Charge transfer with five strictly correlated electrons on 7 sites of a simple cubic lattice

A finite lattice model has five electrons, at most two per site. The sites are A (0,0,0), B (0,1,0), C (1,1,0), D (2,1,0), E (2,2,0), F (0,1,1), G (0,1,2). The Coulomb pair energy 120/r is rounded to w = 120, 85, 60, 54, 49, 42, 40 at squared distances r² = 1, 2, 4, 5, 6, 8, 9. A pair on one site has w = 180. For 0 ≤ x ≤ 1 the mean occupations are ρ = A 1.4 − x, B 0.9, C 0.8, D 0.6, E x, F 1.3 − x, G x. A plan is a mixture of configurations (lists of occupied sites) with these means, and V(x) is the least mean repulsion of any plan.

The pair energies are
    A   B   C   D   E   F   G
A 180 120  85  54  42  85  54
B     180 120  60  54 120  60
C         180 120  85  85  54
D             180 120  54  42
E                 180  49  40
F                     180 120
G                         180

Lower bounds. For a potential u on the sites, let c be the least of repulsion minus summed u over the 266 configurations. Averaging over a plan gives V(x) ≥ c + Σ u_i ρ_i(x), a line of slope u_E + u_G − u_A − u_F. Each u below is optimal at the stated x, and a configuration that attains c is in brackets.
1. At x = 0, u = (240, 281, 211, 58, 0, 236, 58) has c = 1085 − 1208 = −123 (AABCF) and Σuρ = 1099.3 − 418x, so V ≥ 976.3 − 418x.
2. At x = 1, u = (39, 123, 148, 80, 28, 108, 0) has c = 714 − 338 = 376 (ABCEG) and Σuρ = 472.1 − 119x, so V ≥ 848.1 − 119x.
3. Lines 1 and 2 cross at x ≈ 0.43, where u = (79, 161, 145, 58, 0, 145, 11) has c = 903 − 588 = 315 (ABCDF) and Σuρ = 594.8 − 213x, so V ≥ 909.8 − 213x.
4. Lines 1 and 3 cross at x ≈ 0.32, where u = (186, 208, 192, 58, 0, 192, 58) has c = 823 − 756 = 67 (AACEF) and Σuρ = 885.6 − 320x, so V ≥ 952.6 − 320x.
5. Lines 2 and 3 cross at x ≈ 0.66, where u = (65, 147, 168, 81, 26, 131, 0) has c = 769 − 461 = 308 (ABCDG) and Σuρ = 576.6 − 170x, so V ≥ 884.6 − 170x.
6. Lines 1 and 4 cross at x ≈ 0.24, where u = (221, 243, 192, 58, 0, 217, 58) has c = 932 − 960 = −28 (AABDF) and Σuρ = 998.6 − 380x, so V ≥ 970.6 − 380x.
7. Lines 3 and 5 cross at x ≈ 0.59, where u = (76, 158, 142, 55, 0, 142, 11) has c = 769 − 442 = 327 (ABCDG) and Σuρ = 579.8 − 207x, so V ≥ 906.8 − 207x.
8. Lines 2 and 5 cross at x ≈ 0.72, where u = (43, 127, 148, 80, 28, 112, 0) has c = 714 − 346 = 368 (ABCEG) and Σuρ = 486.5 − 127x, so V ≥ 854.5 − 127x.
9. Lines 1 and 6 cross at x = 0.15, where u = (221, 247, 192, 58, 0, 221, 58) has c = 932 − 968 = −36 (AABDF) and Σuρ = 1007.4 − 384x, so V ≥ 971.4 − 384x.
10. Lines 1 and 9 cross at x ≈ 0.14, where u = (236, 277, 207, 58, 0, 236, 58) has c = 932 − 1043 = −111 (AABDF) and Σuρ = 1086.9 − 414x, so V ≥ 975.9 − 414x.

Upper bounds. At both ends, and wherever the highest line changes, a plan attains it:
x = 0: 0.4 ABCDF + 0.3 AACFF + 0.2 ABBDF + 0.1 AABCF costs 0.4·903 + 0.3·1040 + 0.2·973 + 0.1·1085 = 976.3.
Lines 1 and 10, x = 0.4/4 = 0.1: 0.4 ABCDF + 0.2 AACFF + 0.1 AABDF + 0.1 ABBDF + 0.1 ABCEF + 0.1 ABCFG costs 0.4·903 + 0.2·1040 + 0.1·932 + 0.1·973 + 0.1·845 + 0.1·903 = 934.5.
Lines 10 and 9, x = 4.5/30 = 0.15: 0.4 ABCDF + 0.15 AABDF + 0.15 ABCEF + 0.15 ABCFG + 0.1 AACFF + 0.05 ABDFF costs 0.4·903 + 0.15·932 + 0.15·845 + 0.15·903 + 0.1·1040 + 0.05·932 = 913.8.
Lines 9 and 6, x = 0.8/4 = 0.2: 0.4 ABCDF + 0.2 ABCEF + 0.1 AABDF + 0.1 AACFF + 0.1 ABCFG + 0.1 ABDFG costs 0.4·903 + 0.2·845 + 0.1·932 + 0.1·1040 + 0.1·903 + 0.1·769 = 894.6.
Lines 6 and 4, x = 18/60 = 0.3: 0.4 ABCDF + 0.2 ABCEF + 0.2 ABDFG + 0.1 AACEF + 0.1 ABCFG costs 0.4·903 + 0.2·845 + 0.2·769 + 0.1·823 + 0.1·903 = 856.6.
Lines 4 and 3, x = 42.8/107 = 0.4: 0.4 ABCEF + 0.2 ABCDF + 0.2 ABDFG + 0.1 ABCDG + 0.1 ACDFG costs 0.4·845 + 0.2·903 + 0.2·769 + 0.1·769 + 0.1·753 = 824.6.
Lines 3 and 7, x = 3/6 = 0.5: 0.4 ABCEF + 0.2 ABCDG + 0.1 ABDEF + 0.1 ABDFG + 0.1 ACDFG + 0.1 BCDFG costs 0.4·845 + 0.2·769 + 0.1·758 + 0.1·769 + 0.1·753 + 0.1·835 = 803.3.
Lines 7 and 5, x = 22.2/37 = 0.6: 0.2 ABCEF + 0.2 ABCEG + 0.2 ABDEF + 0.2 BCDFG + 0.1 ABCDG + 0.1 ACDFG costs 0.2·845 + 0.2·714 + 0.2·758 + 0.2·835 + 0.1·769 + 0.1·753 = 782.6.
Lines 5 and 8, x = 30.1/43 = 0.7: 0.4 ABCEG + 0.3 BCDFG + 0.2 ABDEF + 0.1 ACDEF costs 0.4·714 + 0.3·835 + 0.2·758 + 0.1·779 = 765.6.
Lines 8 and 2, x = 6.4/8 = 0.8: 0.3 ABCEG + 0.2 ACDEF + 0.2 BBDEG + 0.2 BCDFG + 0.1 ACEFG costs 0.3·714 + 0.2·779 + 0.2·730 + 0.2·835 + 0.1·699 = 752.9.
x = 1: 0.4 BCDEG + 0.3 ACEFG + 0.2 BBDEG + 0.1 ABCEG costs 0.4·755 + 0.3·699 + 0.2·730 + 0.1·714 = 729.1.
Mixing neighbouring plans attains it in between, so V is exact throughout. Its greatest sag below its end-to-end chord is 52.82, and relative to that the largest gap was 41% with 2 lines, 15% with 3, 6.6% with 4 or 5, 1.3% with 6 or 7, 0.38% with 8 and 0.33% with 9.

At a kink two potentials are optimal, so their difference stops a combination of counts n from fluctuating:
x | slope | in every optimal plan
0.1 | −418 → −414 | n(ABC) = 3
0.15 | −414 → −384 | n(DEG) − n(B) = 0
0.2 | −384 → −380 | n(BF) = 2
0.3 | −380 → −320 | 7n(AB) + 5n(F) = 19
0.4 | −320 → −213 | 47n(DE) − 60n(A) = −13
0.5 | −213 → −207 | n(EG) = 1
0.6 | −207 → −170 | n(CDE) = 2
0.7 | −170 → −127 | 22n(E) + 20n(G) + 19n(D) + n(F) − 2n(A) = 40, and also n(AFG) = 2
0.8 | −127 → −119 | n(ABF) = 2
For any bias b between −320 and −213, V(x) − bx is least at x = 0.4.